A one-dimensional cluster A₃B₃ with contact forces

The real line holds three bosons A of mass 5 and three bosons B of mass 2. H = Σpᵢ²/2mᵢ + Σgᵢⱼδ(xᵢ − xⱼ) over 15 pairs (ħ = 1), where g(AA) = −2, g(AB) = −1 and g(BB) = −2. Is A₃B₃ stable, and where is the bottom E of its spectrum?

Decimal bounds, including those on the margin of stability, are rounded outwards (lower ones down, upper ones up). Percentages come from the printed bounds.

A pair of reduced mass μ has the cusp exp(−κ|x|), with κ = −μg: κ(AA) = 2 × 5/2 = 5, κ(AB) = 1 × 10/7 = 10/7 and κ(BB) = 2 × 1 = 2. So A₂ is bound at −½ × 5 × 2 = −5, AB is bound at −½ × 10/7 × 1 = −5/7 and B₂ is bound at −½ × 2 × 2 = −2.

Hall–Post: the internal kinetic energy is the sum of the pairs' relative ones with weights (mᵢ + mⱼ)/21, and each weight divides that pair's energy. That gives E ≥ −3 × 5/(10/21) − 9 × (5/7)/(1/3) − 3 × 2/(4/21) = −576/7 ≥ −82.2858.

Barta: E is at least the least Hψ/ψ of any positive ψ. The product ψ of the 15 cusps cancels every δ, and decays in each gap at the rate a = Σκ of the pairs spanning it. With vᵢ = −∂ᵢ ln ψ/mᵢ, the ten orderings up to reflection have
ordering | a | v | Hψ/ψ = −Σ½mv² | probability, rounded to sum to 1
AAABBB | 100/7, 130/7, 90/7, 88/7, 58/7 | −20/7, −6/7, 8/7, 1/7, 15/7, 29/7 | −331/7 | 0.1868
AABABB | 100/7, 130/7, 148/7, 88/7, 58/7 | −20/7, −6/7, −9/7, 12/7, 15/7, 29/7 | −53 | 0.1136
AABBAB | 100/7, 130/7, 148/7, 138/7, 58/7 | −20/7, −6/7, −9/7, 5/7, 16/7, 29/7 | −2677/49 | 0.0724
AABBBA | 100/7, 130/7, 148/7, 138/7, 100/7 | −20/7, −6/7, −9/7, 5/7, 19/7, 20/7 | −2557/49 | 0.0420
ABAABB | 100/7, 138/7, 148/7, 88/7, 58/7 | −20/7, −19/7, −2/7, 12/7, 15/7, 29/7 | −2797/49 | 0.1070
ABABAB | 100/7, 138/7, 148/7, 138/7, 58/7 | −20/7, −19/7, −2/7, 5/7, 16/7, 29/7 | −411/7 | 0.0682
ABABBA | 100/7, 138/7, 148/7, 138/7, 100/7 | −20/7, −19/7, −2/7, 5/7, 19/7, 20/7 | −2757/49 | 0.0396
ABBAAB | 100/7, 138/7, 148/7, 138/7, 58/7 | −20/7, −19/7, −5/7, 2/7, 16/7, 29/7 | −411/7 | 0.0682
BAAABB | 58/7, 138/7, 148/7, 88/7, 58/7 | −29/7, −16/7, −2/7, 12/7, 15/7, 29/7 | −2917/49 | 0.1845
BAABAB | 58/7, 138/7, 148/7, 138/7, 58/7 | −29/7, −16/7, −2/7, 5/7, 16/7, 29/7 | −2997/49 | 0.1177
The least value, in BAABAB, proves E ≥ −2997/49 ≥ −61.1633. The probabilities go as 1/Πa, and averaging with their unrounded values gives E ≤ −55.5275.

The v need not be a gradient. Squaring ∂ᵢ + mᵢvᵢ proves E ≥ −max Σ½mv² whenever the separation speeds of two neighbours, before and after their exchange, add up to at least −2g: 4 for AA, 2 for AB and 4 for BB. The optimum rounds to this, with v reversed and negated in mirror images.
ordering | v | Σ½mv²
AAABBB | −3.03, −1.03, 0.97, 0.58, 2.58, 4.58 | 55.92595
AABABB | −2.97, −0.97, −0.81, 1.58, 2.35, 4.35 | 55.7466
AABBAB | −2.96, −0.96, −0.98, 1.02, 2.25, 4.14 | 56.00465
AABBBA | −2.96, −0.96, −1.17, 0.83, 2.83, 2.94 | 55.8837
ABAABB | −2.9, −2.24, −0.4, 1.6, 2.25, 4.25 | 55.9676
ABABAB | −2.87, −2.37, −0.35, 0.87, 2.22, 4 | 55.5933
ABABBA | −2.88, −2.54, −0.33, 0.67, 2.67, 2.89 | 55.9179
ABBAAB | −2.89, −2.51, −0.51, 0.27, 2.27, 3.93 | 55.94985
BAAABB | −3.68, −2.34, −0.34, 1.66, 2.12, 4.12 | 55.8782
BAABAB | −3.79, −2.29, −0.29, 0.71, 2.25, 3.87 | 55.82185
In BAAABB, for instance, BA has 1.34 + 0.66 = 2 with ABAABB, AA has 2 × 2 = 4, AB has 0.46 + 1.54 = 2 with BAABAB and BB has 2 × 2 = 4. Hence E ≥ −56.00465.

For an upper bound, let the rate in a gap depend freely on the two groups that it separates: a = 14.6 for A–A₂B₃, 8.2 for B–A₃B₂, 19.3 for A₂–AB₃, 19.5 for AB–A₂B₂, 12.9 for B₂–A₃B, 14.2 for A₃–B₃ and 21.1 for A₂B–AB₂.
ordering | probability, rounded to sum to 1 | v | Σ½mv² | contacts Σga
AAABBB | 0.1630 | −2.92, −0.94, 1.02, 0.65, 2.35, 4.1 | 48.88 | −29.2 − 38.6 − 14.2 − 25.8 − 16.4 = −124.2
AABABB | 0.1097 | −2.92, −0.94, −0.9, 1.64, 2.35, 4.1 | 53.39 | −29.2 − 19.3 − 21.1 − 12.9 − 16.4 = −98.9
AABBAB | 0.0726 | −2.92, −0.94, −0.9, 0.8, 2.26, 4.1 | 54.55 | −29.2 − 19.3 − 42.2 − 19.5 − 8.2 = −118.4
AABBBA | 0.0408 | −2.92, −0.94, −0.9, 0.8, 2.45, 2.92 | 52.29 | −29.2 − 19.3 − 42.2 − 39 − 14.6 = −144.3
ABAABB | 0.1086 | −2.92, −2.45, −0.32, 1.64, 2.35, 4.1 | 56.63 | −14.6 − 19.5 − 42.2 − 12.9 − 16.4 = −105.6
ABABAB | 0.0718 | −2.92, −2.45, −0.32, 0.8, 2.26, 4.1 | 57.79 | −14.6 − 19.5 − 21.1 − 19.5 − 8.2 = −82.9
ABABBA | 0.0404 | −2.92, −2.45, −0.32, 0.8, 2.45, 2.92 | 55.53 | −14.6 − 19.5 − 21.1 − 39 − 14.6 = −108.8
ABBAAB | 0.0718 | −2.92, −2.45, −0.8, 0.32, 2.26, 4.1 | 57.79 | −14.6 − 39 − 21.1 − 39 − 8.2 = −121.9
BAAABB | 0.1934 | −4.1, −2.26, −0.32, 1.64, 2.35, 4.1 | 58.89 | −8.2 − 39 − 42.2 − 12.9 − 16.4 = −118.7
BAABAB | 0.1279 | −4.1, −2.26, −0.32, 0.8, 2.26, 4.1 | 60.05 | −8.2 − 39 − 21.1 − 19.5 − 8.2 = −96
The unrounded entries give E ≤ −55.6963, and sums of 3, 8 and 24 such functions, which lack in–out correlation between identical particles, give −55.7136, −55.7369 and −55.7440 (1.2 s).

Against E ≤ −55.7440, relative gaps are 48% for Hall–Post, 9.7% for Barta and 0.22% for the unrounded v, whose bound is −55.8686 (40 ms). Uncertified, the optimum's multipliers (and the trial state) give probability 0.211 (0.199) to BAAABB, 0.142 (0.157) to AAABBB and 0.138 (0.129) to BAABAB, the trial state's three likeliest orderings, while ⟨δ⟩ is 7.64 (7.63) for AA, 4.58 (4.59) for AB and 4.12 (4.08) for BB.

The same bound on the fragments gives thresholds of at least −37.0027 for B + A₃B₂, −28 for A₃ + B₃, at least −27.7522 for A + A₂B₃, at least −27.6617 for B₂ + A₃B, at least −18.3575 for A₂ + AB₃, at least −15.2633 for AB + A₂B₂ and at least −12.1020 for A₂B + AB₂. So A₃B₃ is stable, by at least 18.7413, or about 34% of |E|.